Necessary and sufficient conditions for the well e^(−r) − e^(−5r)/2 to bind

In the continuum in three dimensions, H = −∇² − g v(r) (ħ = 1, mass ½), with v(r) = e^(−r) − e^(−5r)/2. For angular momenta ℓ = 0, 1, 2, 4, 6, 7 and 15, bound the coupling at which the first bound state appears.

Bounds and their coefficients are rounded outwards (lower bounds down, sufficient couplings up). The table of lower bounds and the errors come from the printed numbers.

With t = ln r and λ = ℓ + ½, a sector binds exactly when some w(t), which stands for √r times the radial function, has ∫(w′² + λ²w²) dt < g∫q w² dt, where q = r²v. Hölder's inequality and the sharp Sobolev inequality on the line then require g^p I(p) ≥ C(2λ)^(2p−1), with I(p) = ∫q^p dt and C = p^p Γ(p)²/((p − 1)^(p−1) Γ(2p)) (Glaser–Martin–Grosse–Thirring). p = 1 is Bargmann's condition.

I(1) = ∫ [r e^(−r) − r e^(−5r)/2] dr = 1 − 1/50 = 49/50 = 0.98, so g ≥ 100λ/49
I(5/4) = ∫ r^(3/2) (e^(−r) − e^(−5r)/2)^(5/4) dr ≈ 0.748014, so g ≥ 3.2526λ^(6/5)
I(3/2) = ∫ r²(e^(−r) − e^(−5r)/2)^(3/2) dr ≈ 0.583802, so g ≥ 3.6559λ^(4/3)
I(2) = ∫ [r³e^(−2r) − r³e^(−6r) + r³e^(−10r)/4] dr = 3/8 − 1/216 + 3/20000 = 200081/540000 ≈ 0.370520, so g ≥ 3.7939λ^(3/2)
I(3) = ∫ [r⁵e^(−3r) − 3r⁵e^(−7r)/2 + 3r⁵e^(−11r)/4 − r⁵e^(−15r)/8] dr = 40/243 − 180/117649 + 90/1771561 − 1/759375 ≈ 0.163129, so g ≥ 3.5340λ^(5/3)
I(4) = ∫ [r⁷e^(−4r) − 2r⁷e^(−8r) + 3r⁷e^(−12r)/2 − r⁷e^(−16r)/2 + r⁷e^(−20r)/16] dr ≈ 0.0763205, so g ≥ 3.2645λ^(7/4)
I(6) = ∫ [r¹¹e^(−6r) − 3r¹¹e^(−10r) + 15r¹¹e^(−14r)/4 − 5r¹¹e^(−18r)/2 + 15r¹¹e^(−22r)/16 − 3r¹¹e^(−26r)/16 + r¹¹e^(−30r)/64] dr ≈ 0.0182203, so g ≥ 2.9085λ^(11/6)
p → ∞ is Hardy's bound. q peaks at r ≈ 2.00, where dq/dr = r(5r − 2)e^(−5r)/2 − r(r − 2)e^(−r) vanishes, and q ≤ 0.54126 gives g ≥ 1.8475λ².

The resulting lower bounds on g are:
ℓ | p = 1 | 5/4 | 3/2 | 2 | 3 | 4 | 6 | ∞
0 | 1.02 | 1.415 | 1.4508 | 1.34 | 1.11 | 0.970 | 0.816 | 0.461
1 | 3.06 | 5.29 | 6.27 | 6.96 | 6.94 | 6.63 | 6.11 | 4.15
2 | 5.10 | 9.76 | 12.4 | 14.9 | 16.274 | 16.22 | 15.60 | 11.5
4 | 9.18 | 19.7 | 27.1 | 36.2 | 43.3 | 45.38 | 45.83 | 37.4
6 | 13.2 | 30.7 | 44.3 | 62.8 | 80.0 | 86.3 | 89.95 | 78.0
7 | 15.3 | 36.5 | 53.6 | 77.9 | 101 | 110.9 | 116.9 | 103
15 | 31.6 | 87.2 | 141 | 231 | 340 | 395 | 442 | 443

Martin's s-wave condition is g² ∫v dr ∫r²v dr ≥ 1. Here ∫v dr = 1 − 1/10 = 9/10 = 0.9 and ∫r²v dr = 2 − 1/125 = 249/125 = 1.992, so g ≥ 0.74.

Any trial w gives a sufficient coupling, the left side's integral over the right's. Calogero's has a kink at r = R, and the Sobolev optimizers are smooth.
ℓ = 0: √min(r/R, R/r) with R = 1.8 gives 1/0.59241, or 1.69. √sech(ln(r/1.7)) gives (3π/8)/0.805436, or 1.4627.
ℓ = 1: min(r/R, R/r)^(3/2) with R = 1.9 gives 3/0.30813, or 9.74. sech(3 ln(r/1.8)/2) gives 4/0.559897, or 7.145.
ℓ = 2: min(r/R, R/r)^(5/2) with R = 2 gives 5/0.20197, or 24.8. sech²(5 ln(r/1.9)/4) gives 8/0.487999, or 16.394.
ℓ = 4: min(r/R, R/r)^(9/2) with R = 2 gives 9/0.11747, or 76.7. sech⁵(9 ln(r/1.9)/10) gives (1536/77)/0.433330, or 46.035.
ℓ = 6: min(r/R, R/r)^(13/2) with R = 2 gives 13/0.082308, or 158.0. sech⁵(13 ln(r/1.9)/10) gives (6656/231)/0.317975, or 90.62.
ℓ = 7: min(r/R, R/r)^(15/2) with R = 2 gives 15/0.071536, or 210. sech⁸(15 ln(r/1.9)/16) gives (98304/2431)/0.342261, or 118.15.
ℓ = 15: min(r/R, R/r)^(31/2) with R = 2 gives 31/0.034847, or 890. sech⁸(31 ln(r/2)/16) gives (1015808/12155)/0.174718, or 478.4.

A validated node count gives the true thresholds, and relative errors are measured from the middle of its interval. The table has them for the better upper bound and for the best finite p above. Its last columns share out the latter's loss, unless that is negligible, between the two inequalities, in the true state (uncertified).
ℓ | between | upper bound's error | p | its error | Hölder's share | Sobolev's
0 | 1.46030 and 1.46031 | 0.16% | 3/2 | 0.65% | 83% | 17%
1 | 7.0774 and 7.0775 | 0.95% | 2 | 1.7% | 62% | 38%
2 | 16.3501 and 16.3502 | 0.27% | 3 | 0.47% | 65% | 35%
4 | 45.9458 and 45.9459 | 0.19% | 6 | 0.25% | 58% | 42%
6 | 90.307 and 90.308 | 0.35% | 6 | 0.40% | 56% | 44%
7 | 118.029 and 118.030 | 0.10% | 6 | 0.96% | 54% | 46%
15 | 472.81 and 472.82 | 1.2% | 6 | 6.5% | 52% | 48%